Counting the bound states of a Morse-like well

A particle on the line has H = −d²/dx² + V with V = 9e^(−4x) − 4e^(−3x) − 6e^(−2x) (ħ²/2m = 1). How many levels E₀ < E₁ < … lie below the continuum? Also enclose the highest of them.

Bounds are rounded outwards (lower ones down, upper ones up). Gaps and percentages come from the rounded numbers as printed.

Put y = e^(−x) > 0, so that y′ = −y and V = 9y⁴ − 4y³ − 6y². The continuum starts at 0, which is also the min–max value of any level that doesn't exist.

The Morse potential V₀ = 4y² − 6y has levels eₙ = −(1 − n)² for n < 1, and a continuum from 0. Since
  V − V₀ = 9y⁴ − 4y³ − 10y² + 6y = y(y − 3/4)²(9y + 287/48) + (169/48)y(y − 45/52)² ≥ 0
min–max gives E₁ ≥ 0. So there is at most one level.

Take ψ = φ = y e^(−3y), so that ψ′/φ = 3y − 1. Averaging over the normalized φ², ⟨yⁿ⁺¹⟩/⟨yⁿ⟩ = (n + 2)/6, so ⟨y⟩ = 1/3, ⟨y²⟩ = 1/6, ⟨y³⟩ = 1/9 and ⟨y⁴⟩ = 5/54. Then
  kinetic = ⟨9y² − 6y + 1⟩ = 3/2 − 2 + 1 = 1/2
  potential = ⟨9y⁴ − 4y³ − 6y²⟩ = 5/6 − 4/9 − 1 = −11/18
and E₀ ≤ 1/2 − 11/18 = −1/9 < −0.111. That is below 0, so the count is exactly one.

For real W(x), integrating ‖ψ′ + Wψ‖² by parts gives H = A†A + U, with A = d/dx + W and U = V + W′ − W². As A†A ≥ 0, E₀ ≥ inf U, and a number lies under U if the difference can be written with no negative term. With W = ky² + by + a, U = (9 − k²)y⁴ − (2bk + 4)y³ − (2ak + b² + 2k + 6)y² − (2ab + b)y − a², and inf U is largest near a = 0.411, b = 0.253 and k = −2.79. For W = −14y²/5 + 7y/25 + 2/5,
  W′ = 28y²/5 − 7y/25 and W² = 196y⁴/25 − 196y³/125 − 1351y²/625 + 28y/125 + 4/25
  U = 29y⁴/25 − 304y³/125 + 1101y²/625 − 63y/125 − 4/25
  U + 21/100 = (29/25)(y² − 152y/145 + 1/5)² + (83/3625)(y − 319/830)² + 113/518750 ≥ 0
so E₀ ≥ −21/100 = −0.21.

So −0.210 ≤ E₀ ≤ −0.111, a gap of 51% of its binding energy. Numerically (uncertified) E₀ ≈ −0.1953. On the same scale the lower bound misses it by 7.5%, and the upper by 43%.